A quantum dot of 13 unit cubes in two layers

Layer 1:
A · · ·
B C D ·
E F G H

Layer 2:
· · · ·
I J K ·
· L M ·

Layers are stacked along z, with x to the right and y up the page. Bound the lowest eigenvalue λ of the continuum −∇² in the union of A to M, with ψ = 0 on its surface. How is the kinetic energy shared between the directions?

Bounds, including the ranges in percent, are rounded outwards (lower ones down, upper ones up). Gaps and those ranges come from the printed bounds.

Enlarging the dot lowers λ, so the enclosing 4×3×2 box gives λ ≥ π²(1/16 + 1/9 + 1/4) ≥ 4.180. The ball of the same volume 13, with a radius just under 1.4587, lies lower too (Faber–Krahn), so λ ≥ π²/1.4587² ≥ 4.638. Along a wall-to-wall chord of length ℓ, the kinetic energy is at least π²/ℓ² per unit probability. Summed over the axis-parallel chords through a point, 1/ℓ² is 1/9 + 1/9 + 1/4 = 17/36 in B; 1/16 + 1/4 + 1/4 = 9/16 in F and G; 1/9 + 1/4 + 1/4 = 11/18 in C, D, J and K; 1/4 + 1/4 + 1/4 = 3/4 in L and M; 1/16 + 1/9 + 1 = 169/144 in E; 1/9 + 1/4 + 1 = 49/36 in I; and no less in A and H. So λ ≥ 17π²/36 ≥ 4.660.

A plane section, which costs at least its own lowest level (certified separately), can replace two of the chords. Each cube then pays for its section and for the chord normal to it.

normal | sections and their lower bounds | a cheapest cube | λ ≥
x | CFJL, DGKM 4.93; ABEI 8.10; H 19.73 | F: 4.93 + π²/16 | 5.54
y | BCDIJK 3.56; EFGHLM 4.48; A 19.73 | B: 3.56 + π²/9 | 4.65
z | ABCDEFGH 3.41; IJKLM 4.69 | B: 3.41 + π²/4 | 5.87

The inscribed 2×2×2 box CDFGJKLM gives λ ≤ 3π²/4 ≤ 7.403. A better trial state mixes the normalized ground states of three boxes, each extended by zero: u₁ on CDFGJKLM (2×2×2, level 7.403), u₂ on BCDEFG (3×2×1, level 13.44) and u₃ on BCDIJK (3×1×2, level 13.44). Where they overlap, (∫uᵢuⱼ, ∫∇uᵢ·∇uⱼ) is (0.486, 2.94) for u₁u₂ and u₁u₃; (0.360, 2.18) for u₂u₃. These are rounded to the safe side, and ψ = 10u₁ + u₂ + u₃ has ∫ψ² ≥ 122.16 and ∫|∇ψ|² ≤ 889.14, so λ ≤ 7.279.

Hersch's method gives each shared face its own number p, and adds p∫ψ² over that face to the energy on one side and −p∫ψ² on the other, which changes nothing in total. Each cube then separates into intervals with these Robin coefficients at their ends (∞ at walls), and λ is at least the lowest cube's level. The table gives each interval's two coefficients and its ground state, with rounded constants and coordinates measured within the cube, and adds up the exact levels, each rounded down.

cube | x ends: ground state | y | z | level ≥
A | (∞, ∞): sin(πx) | (−3.62, ∞): sinh(3.61(1−y)) | (∞, ∞): sin(πz) | 9.86 − 13.07 + 9.86 = 6.65
B | (∞, −1.06): sinh(0.427x) | (0.84, 3.62): sin(1.63(1−y) + 0.42) | (∞, 1.05): sin(2.05z) | −0.19 + 2.64 + 4.18 = 6.63
C | (1.06, 0.23): cos(1.02x − 0.80) | (0.18, ∞): sin(1.68(1−y)) | (∞, 0.16): sin(1.67z) | 1.04 + 2.81 + 2.77 = 6.62
D | (−0.23, ∞): sin(1.41(1−x)) | (−0.18, ∞): sin(1.45(1−y)) | (∞, 0.05): sin(1.60z) | 1.98 + 2.09 + 2.56 = 6.63
E | (∞, −2): sinh(1.92x) | (∞, −0.84): sin(0.682y) | (∞, ∞): sin(πz) | −3.67 + 0.46 + 9.86 = 6.65
F | (2, 0.26): sin(1.23x + 0.55) | (∞, −0.18): sin(1.45y) | (∞, 0.3): sin(1.74z) | 1.50 + 2.09 + 3.03 = 6.62
G | (−0.26, 3.62): sin(1.05(1−x) + 0.28) | (∞, 0.18): sin(1.68y) | (∞, 0.14): sin(1.66z) | 1.09 + 2.81 + 2.73 = 6.63
H | (−3.62, ∞): sinh(3.61(1−x)) | (∞, ∞): sin(πy) | (∞, ∞): sin(πz) | −13.07 + 9.86 + 9.86 = 6.65
I | (∞, −1.86): sinh(1.75x) | (∞, ∞): sin(πy) | (−1.05, ∞): sinh(0.389(1−z)) | −3.07 + 9.86 − 0.16 = 6.63
J | (1.86, 0.24): sin(1.20x + 0.57) | (0.32, ∞): sin(1.75(1−y)) | (−0.16, ∞): sin(1.46(1−z)) | 1.43 + 3.06 + 2.13 = 6.62
K | (−0.24, ∞): sin(1.40(1−x)) | (−0.08, ∞): sin(1.52(1−y)) | (−0.05, ∞): sin(1.54(1−z)) | 1.96 + 2.30 + 2.36 = 6.62
L | (∞, 0.3): sin(1.74x) | (∞, −0.32): sin(1.34y) | (−0.3, ∞): sin(1.35(1−z)) | 3.03 + 1.78 + 1.82 = 6.63
M | (−0.3, ∞): sin(1.35(1−x)) | (∞, 0.08): sin(1.62y) | (−0.14, ∞): sin(1.48(1−z)) | 1.82 + 2.62 + 2.17 = 6.61

Hence λ ≥ 6.61, set by M, which beats the planes' 5.87. Subdividing tightens this. Each row below uses the optimal p on its grid for the lower bound, and Rayleigh–Ritz with piecewise triquadratic functions for the upper one. Graded parts grow as 1:3:5 from both ends.

parts per side | numbers p | functions | lower | upper | gap/upper | time
1 | 19 | 41 | 6.64 | 7.01 | 5.3% | 7 ms
2 equal | 232 | 547 | 6.72 | 6.92 | 2.9% | 40 ms
4 equal | 2176 | 5447 | 6.804 | 6.894 | 1.3% | 0.5 s
4 graded | 2176 | 5447 | 6.828 | 6.888 | 0.87% | 0.4 s
6 graded | 7704 | 19691 | 6.853 | 6.884 | 0.45% | 4.1 s

Let T be the ground state's kinetic energy along one axis. Multiplying that term by t is the same as dividing lengths along the axis by √t, and the new level is at most 6.884 + (t − 1)T.

axis | t | lower | upper | hence
x | 0.64 | 6.212 | 6.249 | T ≤ 1.87
x | 1.44 | 7.524 | 7.610 | T ≥ 1.45
y | 0.64 | 5.883 | 5.943 | T ≤ 2.79
y | 1.44 | 7.950 | 8.011 | T ≥ 2.42
z | 0.64 | 5.872 | 5.934 | T ≤ 2.82
z | 1.44 | 7.959 | 8.017 | T ≥ 2.44

With 6.853 ≤ λ ≤ 6.884, T is 21% to 28% of λ along x (the best trial state has 24.7%), 35% to 41% of λ along y (the best trial state has 37.5%) and 35% to 42% of λ along z (the best trial state has 37.8%).